Lattice gas on the bcc lattice, with a hard core, V₃, V₄ and V₆

The infinite bcc lattice consists of the integer points (x, y, z) with all three coordinates even or all odd, with metric R² = x² + y² + z². Each site has an occupation n = 0 or 1, and H = Σ V nᵢnⱼ, counting each pair once, with couplings labelled by symmetry class. No two particles may form a pair of class 1 or 2.

class | R² | example | pairs per site
1 | 3 | (0,0,0) to (1,1,1) | 4
2 | 4 | (0,0,0) to (2,0,0) | 3
3 | 8 | (0,0,0) to (2,2,0) | 6
4 | 11 | (0,0,0) to (3,1,1) | 12
6 | 16 | (0,0,0) to (4,0,0) | 3

Bound the least energy per site E₀ at each density θ from 0 to close packing, for (V₃, V₄, V₆) = (20, 14, 11), (3, −2, 1), (2, −2, 1) and (20, −5, −4).

With spatial averages θ = ⟨n⟩ and P = ⟨nᵢnⱼ⟩, the energy per site is E = 6V₃P₃ + 12V₄P₄ + 3V₆P₆. An inequality that holds in every state of a small cluster can be averaged over all the cluster's symmetry images. That makes it a linear constraint on these moments in any configuration, periodic or not. Below, a, b, c, … are the values on a cluster's sites, in order, and brackets give the classes of their pairs. Coexisting domains of two structures attain the chord between their points (θ, E). Kanamori's method proves a chord to be E₀ by writing E minus the chord as a sum of nonnegative terms.

For (20, 14, 11), E = 120P₃ + 168P₄ + 33P₆. A search of periodic cells suggests these structures, with moments (θ, P₃, P₄, P₆):
I: the empty lattice; (0, 0, 0, 0); E = 0
II: particles only where 4x + y + 2z ≡ 0 mod 14 (14-site cell, space group R-3); (1/14, 0, 0, 0); E = 0
III: particles only at (2,2,−2), (0,0,0), (−2,2,0), (2,4,0), (2,0,2), (4,2,2), (0,4,2), (0,2,4), with periods (4,4,4), (4,−4,4), (−4,4,4) (64-site cell, space group Ia-3d); (1/8, 1/32, 0, 0); E = 15/4
IV: particles only where x + y + z ≡ 0 mod 6 (6-site cell, space group P-3m1); (1/6, 1/12, 0, 0); E = 10
V: particles only where x + y + z ≡ 0 mod 5 (5-site cell, space group R-3m); (1/5, 1/10, 1/20, 0); E = 102/5
VI: particles only where x + y + z ≡ 0 mod 4 (4-site cell, D0₃ order); (1/4, 1/4, 0, 1/4); E = 153/4

Chord I–II is exact, as E = 120P₃ + 168P₄ + 33P₆ ≥ 0.
On the 16-site cluster a (1,1,−1), b (0,0,0), c (2,0,0), d (0,2,0), e (2,2,0), f (−1,−1,1), g (1,−1,1), k (−1,1,1), l (1,1,1), m (3,1,1), o (1,3,1), p (0,0,2), r (2,0,2), s (0,2,2), t (2,2,2), u (1,1,3), add these lines, whose means follow the arrows:
  2f − (a + b + c + d + e + g + k + l + m + o + p + r + s + t + u) → −13θ
  ag + ak + am + ao + be + br + bs + cd + cp + ct + dp + dt + er + es + gk + gm + gu + ko + ku + mo + mu + ou + pt + rs − 2fl → 22P₃
  ap + ar + as + at + bm + bo + bu + ck + co + cu + dg + dm + du + eg + ek + eu + gs + gt + kr + kt + mp + ms + op + or → 24P₄
  3au + go + km → 5P₆
  bt + cs + dr + ep − 2(af + fu) → 0, in a further class 5, with R² = 12
Over 216 allowed states the least sum is −1, so L₁ = 1 − 13θ + 22P₃ + 24P₄ + 5P₆ ≥ 0.
Chord II–III is not proved: E − (70θ − 70/13) = (70/13)L₁ + (20/13)P₃ + (504/13)P₄ + (79/13)P₆ ≥ 0 falls 5/13 short, at moments (1/13, 0, 0, 0) for which no structure was found.
On a cluster of 17 sites, optimized weights (not listed), checked on all 284 allowed states, give L₂ = 9 − 90θ + 72P₃ + 88P₄ + 18P₆ ≥ 0.
Chord III–IV is exact, as E − (150θ − 15) = (5/3)L₂ + (64/3)P₄ + 3P₆ ≥ 0.
On the right triangle a (−2,0,0), b (2,0,0), c (0,2,0) [ac, bc in class 3; ab in 6], the integer N = a+b−c has ⟨N⟩ = θ and ⟨N²⟩ = 3θ − 4P₃ + 2P₆, so N(N−1) ≥ 0 gives L₃ = θ − 2P₃ + P₆ ≥ 0.
On a (−1,1,−1), b (1,1,−1), c (0,0,0), d (2,0,0), e (0,2,0), f (2,2,0), g (−1,1,1), k (1,1,1) [ab, ac, ae, ag, bc, bd, be, bf, bk, cd, ce, cg, ck, df, dk, ef, eg, ek, fk, gk excluded; ak, bg, cf, de in 3; ad, af, dg, fg in 4], N = a+b+c+d+e+f+g+k has ⟨N⟩ = 8θ and ⟨N²⟩ = 8θ + 8P₃ + 8P₄, so (N−1)(N−2) ≥ 0 gives L₄ = 1 − 8θ + 4P₃ + 4P₄ ≥ 0.
Chord IV–V is exact, as E − (312θ − 42) = 24L₃ + 42L₄ + 9P₆ ≥ 0.
On the tetrahedron a (1,1,−1), b (0,0,0), c (0,2,0), d (3,1,1) [ab, ac, bc excluded; ad in 3; bd, cd in 4], N = a+b+c−d has ⟨N⟩ = 2θ and ⟨N²⟩ = 4θ − 2P₃ − 4P₄, so N(N−1) ≥ 0 gives L₅ = θ − P₃ − 2P₄ ≥ 0.
Chord V–VI is exact, as E − (357θ − 51) = 33L₃ + 51L₄ + 18L₅ ≥ 0.
Also 1/4 − θ = (1/4)L₄ + L₅ + P₄, so VI is close-packed.

So at chemical potential μ the ground state has θ = 1/6 for 150 < μ < 312 and θ = 1/5 for 312 < μ < 357. This leaves out the structures next to an unproved chord. A linear program at fixed θ also bounds E₀, starting from the range that the one-site moment leaves each term alone (Fréchet's inequalities). The table gives its bound at the θ of II, III, IV, V and VI as larger clusters are admitted, and the worst gap there, relative to |E| = 153/4 of VI.

θ | 1/14 | 1/8 | 1/6 | 1/5 | 1/4 | gap
each term alone (Fréchet) | 0 | 0 | 0 | 0 | 0 | 100%
plus L on ≤ 3 sites | 0 | 0 | 0 | 0 | 0 | 100%
plus L on ≤ 4 sites | 0 | 0 | 0 | 0 | 0 | 100%
plus L on ≤ 8 sites | 0 | 0 | 10 | 102/5 | 153/4 | 9.8%
plus L on ≤ 16 sites | 0 | 75/22 | 10 | 102/5 | 153/4 | 0.89%
plus L on ≤ 17 sites | 0 | 15/4 | 10 | 102/5 | 153/4 | 0

For (3, −2, 1), E = 18P₃ − 24P₄ + 3P₆. The candidates are:
I: θ = 0, E = 0
VII: particles only where 2x − y + 5z ≡ 0 mod 16 (8-site cell, space group C2/m); (1/8, 0, 1/32, 0); E = −3/4
VIII: particles only where x − 4y + z ≡ 0 mod 12 (6-site cell, space group C2/m); (1/6, 1/36, 1/18, 0); E = −5/6
IX: particles only at (0,0,0), (3,1,1), (1,3,1), (−2,2,2), (1,1,3), (3,3,3), with periods (4,4,0), (4,0,4), (0,4,4) (32-site cell, space group Fd-3m); (3/16, 1/16, 1/16, 0); E = −3/8
V: θ = 1/5, E = 3/5
VI: θ = 1/4, E = 21/4

On a (0,0,0), b (2,0,0), c (0,2,0), d (2,2,0), e (1,1,3) [ab, ac, bd, cd excluded; ad, bc in 3; ae, be, ce, de in 4], N = a+b+c+d−e has ⟨N⟩ = 3θ and ⟨N²⟩ = 5θ + 4P₃ − 8P₄, so N(N−1) ≥ 0 gives L₆ = θ + 2P₃ − 4P₄ ≥ 0.
Chord I–VII is exact, as E + 6θ = 6L₆ + 6P₃ + 3P₆ ≥ 0.
On a (1,1,−1), b (0,0,0), c (2,0,0), d (0,2,0), e (2,2,0), f (1,−1,1), g (−1,1,1), k (1,1,1), l (3,1,1), m (1,3,1), o (0,0,2), p (2,0,2), r (0,2,2), s (2,2,2), t (1,1,3), add:
  −2(b + c + d + e + o + p + r + s) − 3(a + f + g + l + m + t) − 4k → −38θ
  2(af + ag + al + am + fg + fl + ft + gm + gt + lm + lt + mt) + be + bp + br + cd + co + cs + do + ds + ep + er + os + pr → 36P₃
  ao + ap + ar + as + bl + bm + bt + cg + cm + ct + df + dl + dt + ef + eg + et + fr + fs + gp + gs + lo + lr + mo + mp → 24P₄
  2(at + fm + gl) → 6P₆
Over 167 allowed states the least sum is −4, so L₇ = 2 − 19θ + 18P₃ + 12P₄ + 3P₆ ≥ 0.
Chord VII–VIII is exact, as E − (−2θ − 1/2) = (27/4)L₆ + (1/4)L₇ + (9/4)P₆ ≥ 0.
On a (−1,1,−1), b (1,1,−1), c (−2,0,0), d (0,0,0), e (2,0,0), f (−2,2,0), g (0,2,0), k (2,2,0), l (−1,−1,1), m (1,−1,1), o (−1,1,1), p (1,1,1), r (−1,3,1), s (1,3,1), t (−2,0,2), u (0,0,2), v (2,0,2), w (−2,2,2), β (0,2,2), γ (2,2,2), ζ (−1,1,3), η (1,1,3), add:
  c + e + f + k + t + v + w + γ − (a + b + d + g + l + m + r + s + u + β + ζ + η) − 2(o + p) → −8θ
  al + ap + ar + bm + bo + bs + lp + lζ + mo + mη + os + oη + pr + pζ + rζ + sη − 2(cw + eγ + ft + kv) → 8P₃
  −(at + aw + bv + bγ + cr + cζ + es + eη + fl + fζ + km + kη + lw + mγ + rt + sv) → −16P₄
  am + as + bl + br + lη + mζ + rη + sζ − (cβ + dw + dγ + eβ + fu + gt + gv + ku) → 0, in class 5
Over 1,129 allowed states the least sum is −2, so L₈ = 1 − 4θ + 4P₃ − 8P₄ ≥ 0.
Chord VIII–IX is exact, as E − (22θ − 9/2) = L₄ + (7/2)L₈ + 3P₆ ≥ 0.
Chord IX–V is exact, as E − (78θ − 15) = 15L₄ + 42L₅ + 3P₆ ≥ 0.
Chord V–VI is exact, as E − (93θ − 18) = 3L₃ + 18L₄ + 48L₅ ≥ 0.
So θ = 1/8 for −6 < μ < −2, θ = 1/6 for −2 < μ < 22, θ = 3/16 for 22 < μ < 78 and θ = 1/5 for 78 < μ < 93. At θ = 1/4 the linear program's bound, with Fréchet's inequalities always kept, drops from 21/4 to 9/2 without L₃, 81/116 without L₄ and 5/4 without L₅. No other single L matters there.

For (2, −2, 1), E = 12P₃ − 24P₄ + 3P₆. The candidates are:
I: θ = 0, E = 0
VIII: θ = 1/6, E = −1
IX: θ = 3/16, E = −3/4
V: θ = 1/5, E = 0
VI: θ = 1/4, E = 15/4

Chord I–VIII is exact, as E + 6θ = 6L₆ + 3P₆ ≥ 0.
Chord VIII–IX is exact, as E − (12θ − 3) = 3L₈ + 3P₆ ≥ 0.
Chord IX–V is exact, as E − (60θ − 12) = 12L₄ + 36L₅ + 3P₆ ≥ 0.
Chord V–VI is exact, as E − (75θ − 15) = 3L₃ + 15L₄ + 42L₅ ≥ 0.
So θ = 1/6 for −6 < μ < 12, θ = 3/16 for 12 < μ < 60 and θ = 1/5 for 60 < μ < 75. At θ = 1/4 the linear program's bound drops from 15/4 to 3 without L₃, 0 without L₄ and 1/4 without L₅. No other single L matters there.

For (20, −5, −4), E = 120P₃ − 60P₄ − 12P₆. The candidates are:
I: θ = 0, E = 0
VII: θ = 1/8, E = −15/8
VIII: θ = 1/6, E = 0
IX: θ = 3/16, E = 15/4
VI: θ = 1/4, E = 27

On a (1,1,−1), b (0,0,0), c (2,0,0), d (0,2,0), e (2,2,0), f (1,1,1), g (1,1,3) [ab, ac, ad, ae, af, bc, bd, bf, ce, cf, de, df, ef, fg excluded; be, cd in 3; bg, cg, dg, eg in 4; ag in 6], N = a+b+c+d+e+f−g has ⟨N⟩ = 5θ and ⟨N²⟩ = 7θ + 4P₃ − 8P₄ − 2P₆, so N(N−1) ≥ 0 gives L₉ = θ + 2P₃ − 4P₄ − P₆ ≥ 0.
Chord I–VII is exact, as E + 15θ = 15L₉ + 90P₃ + 3P₆ ≥ 0.
Chord VII–VIII is exact, as E − (45θ − 15/2) = (15/4)L₇ + (105/4)L₉ + 3P₆ ≥ 0.
On the sites of L₈, add:
  −3(a + b + l + m + r + s + ζ + η) − 4(d + g + o + p + u + β) → −48θ
  2(al + ap + ar + bm + bo + bs + lp + lζ + mo + mη + os + oη + pr + pζ + rζ + sη) → 32P₃
  ae + ak + bc + bf + cm + el + fs + kr + lv + mt + rγ + sw + tη + vζ + wη + γζ − (at + aw + bv + bγ + cr + cζ + es + eη + fl + fζ + km + kη + lw + mγ + rt + sv) − 2(cp + eo + fp + ko + ov + oγ + pt + pw) → −16P₄
  −2(aζ + bη + lr + ms) → −8P₆
  2(am + as + bl + br + lη + mζ + rη + sζ) − 2(cβ + dw + dγ + eβ + fu + gt + gv + ku) → 0, in class 5
  ck + cv + ef + et + fγ + kw + tγ + vw − 2(aη + bζ + ls + mr) → 0, in a further class 8, with R² = 20
Over 1,129 allowed states the least sum is −8, so L₁₀ = 1 − 6θ + 4P₃ − 2P₄ − P₆ ≥ 0.
Chord VIII–IX is exact, as E − (180θ − 30) = 9L₄ + 9L₈ + 12L₁₀ ≥ 0.
On a (−1,1,−1), b (0,0,0), c (2,0,0), d (0,2,0), e (2,2,0), f (1,−1,1), g (−1,1,1), k (3,1,1), l (1,3,1), m (0,0,2), o (2,0,2), p (0,2,2), r (2,2,2), add:
  b + c + d + e + g + k → 6θ
  −2(be + cd) → −4P₃
  −(ac + ae + bk + bl + cg + cl + df + dk + ef + eg + go + gr + km + kp) → −14P₄
  −2gk → −2P₆
  af + al − (br + do) → 0, in class 5
Over 118 allowed states the least sum is 0, so L₁₁ = 3θ − 2P₃ − 7P₄ − P₆ ≥ 0.
Chord IX–VI is exact, as E − (372θ − 66) = 66L₄ + 120L₅ + 12L₁₁ ≥ 0.
So θ = 1/8 for −15 < μ < 45, θ = 1/6 for 45 < μ < 180 and θ = 3/16 for 180 < μ < 372. At θ = 1/4 the linear program's bound drops from 27 to 1551/98 without L₄. No other single L matters there.

The searches whose results were kept took 0.9 s, with candidate clusters and inequalities already listed.